Three lower bounds compared for a particle on the 3-sphere

(a) A particle on the unit 3-sphere has H = −∇² + V with V = (1/4) cos θ + 2 cos²θ (ħ²/2m = 1), where θ is the angle from a pole. E₀ is its lowest energy. Bound E₀ by a solvable potential, by a factorization and by Temple's inequality.
(b) As in (a), with V = (1/2) cos θ + 2 cos²θ.
(c) As in (a), with V = 2 cos θ + 2 cos²θ.

Bounds are rounded outwards (lower ones down, upper ones up), and energy variances are rounded up. Gaps, percentages and ratios of misses come from the rounded numbers as printed.

(a) The ground state has no node, so work among functions of θ alone. Here ∇²ψ = ψ″ + 2ψ′ cot θ, with weight sin²θ. With c = cos θ ∈ [−1, 1], V = 2c² + c/4.

Without V, level n is n(n + 2). Since
  V + 1/96 = 2c² + c/4 + 1/96 = 2(c + 1/16)² + 1/384 ≥ 0
min–max gives E₀ ≥ −1/96.

For real W(θ), integrating ‖ψ′ + Wψ‖² by parts gives H = A†A + U, with A = d/dθ + W and U = V + div W − W², where div W = W′ + 2W cot θ. As A†A ≥ 0, E₀ ≥ inf U, and a number lies under U if the difference can be written with no negative term. With W = ac sin θ, U = a²c⁴ + (−a² + 4a + 2)c² + c/4 − a, and inf U is largest near a = −0.409. For W = −(2c/5) sin θ,
  div W = 2/5 − 8c²/5 and W² = 4c²/25 − 4c⁴/25
  U = 4c⁴/25 + 6c²/25 + c/4 + 2/5
  U − 1/3 = 4c⁴/25 + 6c²/25 + c/4 + 1/15 = (15/64)(c + 8/15)² + 4c⁴/25 + 9c²/1600 ≥ 0
so E₀ ≥ 1/3 > 0.333.

Let E₁ be the next level in this sector. Without V, level n is n(n + 2). Since
  V + 1/96 = 2c² + c/4 + 1/96 = 2(c + 1/16)² + 1/384 ≥ 0
min–max gives E₁ ≥ 3 − 1/96 = 287/96 > 17/6. If E₁ ≥ ρ, then (H − E₀)(H − ρ) ≥ 0, so a state of mean energy η < ρ and variance σ² gives Temple's bounds η − σ²/(ρ − η) ≤ E₀ ≤ η.

For ψ = 1, Hψ = 2c² + c/4. Averaging over the normalized measure, ⟨cⁿ⁺²⟩/⟨cⁿ⟩ = (n + 1)/(n + 4) and odd moments vanish, so ⟨c²⟩ = 1/4 and ⟨c⁴⟩ = 1/8. Then
  (ψ, Hψ) = ⟨2c² + c/4⟩ = 1/2
  ‖Hψ‖² = ⟨4c⁴ + c³ + c²/16⟩ = 1/2 + 1/64 = 33/64
so η = 1/2 and σ² = 33/64 − (1/2)² = 17/64. Thus E₀ ≥ 1/2 − (17/64)/(17/6 − 1/2) = 173/448 > 0.386.

So 0.386 ≤ E₀ ≤ 0.500, a gap of 24% of the zero-point energy (0.475). Numerically (uncertified) E₀ ≈ 0.4667. On the same scale the lower bounds −0.011, 0.333 and 0.386 miss it by 101%, 28% and 17%, and the upper by 7.0%. Here Temple's inequality comes 0.1337/0.0807 ≈ 1.7 times closer than the factorization.

(b) With c = cos θ ∈ [−1, 1], V = 2c² + c/2.

Without V, level n is n(n + 2). Since
  V + 1/32 = 2c² + c/2 + 1/32 = 2(c + 1/8)² ≥ 0
min–max gives E₀ ≥ −1/32.

With W = (bc + a) sin θ, U = b²c⁴ + 2abc³ + (a² − b² + 4b + 2)c² + (−2ab + 3a + 1/2)c − a² − b, and inf U is largest near a = −0.133 and b = −0.467. For W = (−7c/15 − 2/15) sin θ,
  div W = −28c²/15 − 2c/5 + 7/15 and W² = −49c⁴/225 − 28c³/225 + c²/5 + 28c/225 + 4/225
  U = 49c⁴/225 + 28c³/225 − c²/15 − 11c/450 + 101/225
  U − 11/25 = (49/225)(c² + 2c/7 − 1/5)² + (1/375)(c + 1/12)² + 43/270000 ≥ 0
so E₀ ≥ 11/25 = 0.44.

Without V, level n is n(n + 2). Since
  V + 1/32 = 2c² + c/2 + 1/32 = 2(c + 1/8)² ≥ 0
min–max gives E₁ ≥ 3 − 1/32 = 95/32 > 17/6.

For ψ = 1 − c/8 − c²/5, Hψ = −2c⁴/5 − 7c³/20 + 27c²/80 + c/8 + 2/5. Averaging over the normalized measure, ⟨cⁿ⁺²⟩/⟨cⁿ⟩ = (n + 1)/(n + 4) and odd moments vanish, so ⟨c²⟩ = 1/4, ⟨c⁴⟩ = 1/8, ⟨c⁶⟩ = 5/64 and ⟨c⁸⟩ = 7/128. Then
  ‖ψ‖² = ⟨c⁴/25 + c³/20 − 123c²/320 − c/4 + 1⟩ = 1/200 − 123/1280 + 1 = 5817/6400
  (ψ, Hψ) = ⟨2c⁶/25 + 3c⁵/25 − 339c⁴/800 − 267c³/640 + 387c²/1600 + 3c/40 + 2/5⟩ = 1/160 − 339/6400 + 387/6400 + 2/5 = 331/800
  ‖Hψ‖² = ⟨4c⁸/25 + 7c⁷/25 − 59c⁶/400 − 269c⁵/800 − 1879c⁴/6400 − 313c³/1600 + 457c²/1600 + c/10 + 4/25⟩ = 7/800 − 59/5120 − 1879/51200 + 457/6400 + 4/25 = 9827/51200
so η = (331/800)/(5817/6400) = 2648/5817 and σ² = (9827/51200)/(5817/6400) − (2648/5817)² < 0.00395. Thus E₀ ≥ 2648/5817 − 0.00395/(17/6 − 2648/5817) > 0.45355.

So 0.45355 ≤ E₀ ≤ 0.45522, a gap of 0.34% of the zero-point energy (0.486). Numerically (uncertified) E₀ ≈ 0.454908. On the same scale the lower bounds −0.03125, 0.44000 and 0.45355 miss it by 100%, 3.1% and 0.28%, and the upper by 0.064%. Here Temple's inequality comes 0.014908/0.001358 ≈ 11 times closer than the factorization.

(c) With c = cos θ ∈ [−1, 1], V = 2c² + 2c.

Without V, level n is n(n + 2). Since
  V + 1/2 = 2c² + 2c + 1/2 = 2(c + 1/2)² ≥ 0
min–max gives E₀ ≥ −1/2.

With W = (bc + a) sin θ, U = b²c⁴ + 2abc³ + (a² − b² + 4b + 2)c² + (−2ab + 3a + 2)c − a² − b, and inf U is largest near a = −0.512 and b = −0.450. For W = (−7c/16 − 1/2) sin θ,
  div W = −7c²/4 − 3c/2 + 7/16 and W² = −49c⁴/256 − 7c³/16 − 15c²/256 + 7c/16 + 1/4
  U = 49c⁴/256 + 7c³/16 + 79c²/256 + c/16 + 3/16
  U − 9/50 = (49/256)(c² + 8c/7 + 3/20)² + (3/2560)(c − 4/3)² + 341/307200 ≥ 0
so E₀ ≥ 9/50 = 0.18.

Without V, level n is n(n + 2). Since
  V + 1/2 = 2c² + 2c + 1/2 = 2(c + 1/2)² ≥ 0
min–max gives E₁ ≥ 3 − 1/2 = 5/2.

For ψ = 1 − c/2 − c²/8, Hψ = −c⁴/4 − 5c³/4 + c/2 + 1/4. Averaging over the normalized measure, ⟨cⁿ⁺²⟩/⟨cⁿ⟩ = (n + 1)/(n + 4) and odd moments vanish, so ⟨c²⟩ = 1/4, ⟨c⁴⟩ = 1/8, ⟨c⁶⟩ = 5/64 and ⟨c⁸⟩ = 7/128. Then
  ‖ψ‖² = ⟨c⁴/64 + c³/8 − c + 1⟩ = 1/512 + 1 = 513/512
  (ψ, Hψ) = ⟨c⁶/32 + 9c⁵/32 + 3c⁴/8 − 21c³/16 − 9c²/32 + 3c/8 + 1/4⟩ = 5/2048 + 3/64 − 9/128 + 1/4 = 469/2048
  ‖Hψ‖² = ⟨c⁸/16 + 5c⁷/8 + 25c⁶/16 − c⁵/4 − 11c⁴/8 − 5c³/8 + c²/4 + c/4 + 1/16⟩ = 7/2048 + 125/1024 − 11/64 + 1/16 + 1/16 = 161/2048
so η = (469/2048)/(513/512) = 469/2052 and σ² = (161/2048)/(513/512) − (469/2052)² < 0.0263. Thus E₀ ≥ 469/2052 − 0.0263/(5/2 − 469/2052) > 0.2169.

So 0.2169 ≤ E₀ ≤ 0.2286, a gap of 1.6% of the zero-point energy (0.727). Numerically (uncertified) E₀ ≈ 0.22691. On the same scale the lower bounds −0.5000, 0.1800 and 0.2169 miss it by 100%, 6.5% and 1.4%, and the upper by 0.23%. Here Temple's inequality comes 0.04691/0.01001 ≈ 4.7 times closer than the factorization.